Local energies for the Ising model in a tilted field on an open chain of three sites

The bonds ⟨ij⟩ are 1–2, 2–3. With Pauli matrices, H = Σ J ZᵢZⱼ − Σ h Xᵢ − Σ b Zᵢ. Enclose the lowest eigenvalue E₀ for
  (a) J = −3; h = 2; b = 1
  (b) J = −1; h = 3; b = 1
  (c) J = 1; h = 1; b = 2

Bounds are rounded outwards (lower ones down, upper ones up). Percentages come from the rounded numbers as printed.

(a) No off-diagonal element is positive, so by Perron–Frobenius some ground state is nonnegative and has every symmetry. Up to the site permutation (1 3), the amplitudes (with their weights) are ψ₁ on ↑↑↑ (1), ψ₂ on ↓↑↑ (2), ψ₃ on ↑↓↑ (1), ψ₄ on ↓↓↑ (2), ψ₅ on ↓↑↓ (1), ψ₆ on ↓↓↓ (1). The weight w counts the configurations that share an amplitude. H is symmetric for the squared norm Σ wψ², and ⟨H⟩ = Σ wψ(Hψ)/Σ wψ². On the amplitudes, H acts as
  (Hψ)₁ = −9ψ₁ − 4ψ₂ − 2ψ₃
  (Hψ)₂ = −2ψ₁ − ψ₂ − 2ψ₄ − 2ψ₅
  (Hψ)₃ = −2ψ₁ + 5ψ₃ − 4ψ₄
  (Hψ)₄ = −2ψ₂ − 2ψ₃ + ψ₄ − 2ψ₆
  (Hψ)₅ = −4ψ₂ + 7ψ₅ − 2ψ₆
  (Hψ)₆ = −4ψ₄ − 2ψ₅ − 3ψ₆
The row sums are −15, −7, −1, −5, 1, −9, so E₀ ≥ −15 (Gershgorin).

For any positive ψ, the lowest level is a weighted average of the entry-by-entry ratios Hψ/ψ, as the overlap of ψ with that nonnegative ground state shows. So the least ratio is a lower bound (Barta), while ⟨H⟩ is an upper bound. ψ = (3, 1, 1, 1, 1, 1) gives Hψ = (−33, −11, −5, −5, 1, −9), with ratios −11, −11, −5, −5, 1, −9. The least gives E₀ ≥ −11, and ⟨H⟩ = (−99 − 22 − 5 − 10 + 1 − 9)/(9 + 2 + 1 + 2 + 1 + 1) = −9.

ψ = (19, 5, 3, 2, 2, 2) gives Hψ = (−197, −51, −31, −18, −10, −18), with ratios of about −10.37, −10.2, −10.33, −9, −5, −9. The least gives E₀ ≥ −197/19 ≥ −10.3685, and ⟨H⟩ = (−3743 − 510 − 93 − 72 − 20 − 36)/(361 + 50 + 9 + 8 + 4 + 4) = −2237/218 ≤ −10.2614.

ψ = (88, 22, 14, 8, 6, 7) gives Hψ = (−908, −226, −138, −78, −60, −65), with ratios of about −10.32, −10.27, −9.86, −9.75, −10, −9.29. The least gives E₀ ≥ −227/22 ≥ −10.3182, and ⟨H⟩ = (−79904 − 9944 − 1932 − 1248 − 360 − 455)/(7744 + 968 + 196 + 128 + 36 + 49) ≤ −10.2886.

Hence −10.3182 ≤ E₀ ≤ −10.2886, a gap of 2.3% of the trial energy's depth below the best unsymmetrized configuration (at −9). Numerically (uncertified) E₀ ≈ −10.2911, so the lower bound has 92% of the slack.

(b) Now
  (Hψ)₁ = −5ψ₁ − 6ψ₂ − 3ψ₃
  (Hψ)₂ = −3ψ₁ − ψ₂ − 3ψ₄ − 3ψ₅
  (Hψ)₃ = −3ψ₁ + ψ₃ − 6ψ₄
  (Hψ)₄ = −3ψ₂ − 3ψ₃ + ψ₄ − 3ψ₆
  (Hψ)₅ = −6ψ₂ + 3ψ₅ − 3ψ₆
  (Hψ)₆ = −6ψ₄ − 3ψ₅ + ψ₆
The row sums are −14, −10, −8, −8, −6, −8, so E₀ ≥ −14.

ψ = (4, 3, 2, 2, 2, 2) gives Hψ = (−44, −27, −22, −19, −18, −16), with ratios −11, −9, −11, −9.5, −9, −8. The least gives E₀ ≥ −11, and ⟨H⟩ = (−176 − 162 − 44 − 76 − 36 − 32)/(16 + 18 + 4 + 8 + 4 + 4) = −263/27 ≤ −9.7407.

ψ = (20, 12, 10, 8, 8, 7) gives Hψ = (−202, −120, −98, −79, −69, −65), with ratios of about −10.1, −10, −9.8, −9.875, −8.625, −9.29. The least gives E₀ ≥ −101/10 = −10.1, and ⟨H⟩ = (−4040 − 2880 − 980 − 1264 − 552 − 455)/(400 + 288 + 100 + 128 + 64 + 49) = −1453/147 ≤ −9.8843.

ψ = (76, 44, 37, 29, 26, 24) gives Hψ = (−755, −437, −365, −286, −258, −228), with ratios of about −9.93, −9.93, −9.86, −9.86, −9.92, −9.5. The least gives E₀ ≥ −755/76 ≥ −9.9343, and ⟨H⟩ = (−57380 − 38456 − 13505 − 16588 − 6708 − 5472)/(5776 + 3872 + 1369 + 1682 + 676 + 576) ≤ −9.8995.

Hence −9.9343 ≤ E₀ ≤ −9.8995, a gap of 0.71% of the trial energy's depth below the best unsymmetrized configuration (at −5). Numerically E₀ ≈ −9.9006, so the lower bound has 97% of the slack.

(c) Now
  (Hψ)₁ = −4ψ₁ − 2ψ₂ − ψ₃
  (Hψ)₂ = −ψ₁ − 2ψ₂ − ψ₄ − ψ₅
  (Hψ)₃ = −ψ₁ − 4ψ₃ − 2ψ₄
  (Hψ)₄ = −ψ₂ − ψ₃ + 2ψ₄ − ψ₆
  (Hψ)₅ = −2ψ₂ − ψ₆
  (Hψ)₆ = −2ψ₄ − ψ₅ + 8ψ₆
The row sums are −7, −5, −7, −1, −3, 5, so E₀ ≥ −7.

ψ = (5, 2, 4, 1, 1, 1) gives Hψ = (−28, −11, −23, −5, −5, 5), with ratios −5.6, −5.5, −5.75, −5, −5, 5. The least gives E₀ ≥ −23/4 = −5.75, and ⟨H⟩ = (−140 − 44 − 92 − 10 − 5 + 5)/(25 + 8 + 16 + 2 + 1 + 1) = −286/53 ≤ −5.3962.

ψ = (17, 7, 14, 3, 3, 1) gives Hψ = (−96, −37, −79, −16, −15, −1), with ratios of about −5.65, −5.29, −5.64, −5.33, −5, −1. The least gives E₀ ≥ −96/17 ≥ −5.6471, and ⟨H⟩ = (−1632 − 518 − 1106 − 96 − 45 − 1)/(289 + 98 + 196 + 18 + 9 + 1) = −3398/611 ≤ −5.5613.

ψ = (90, 33, 76, 15, 13, 4) gives Hψ = (−502, −184, −424, −83, −70, −11), with ratios of about −5.58, −5.58, −5.58, −5.53, −5.38, −2.75. The least gives E₀ ≥ −106/19 ≥ −5.5790, and ⟨H⟩ = (−45180 − 12144 − 32224 − 2490 − 910 − 44)/(8100 + 2178 + 5776 + 450 + 169 + 16) ≤ −5.5720.

Hence −5.5790 ≤ E₀ ≤ −5.5720, a gap of 0.45% of the trial energy's depth below the best unsymmetrized configuration (at −4). Numerically E₀ ≈ −5.57279, so the lower bound has 89% of the slack.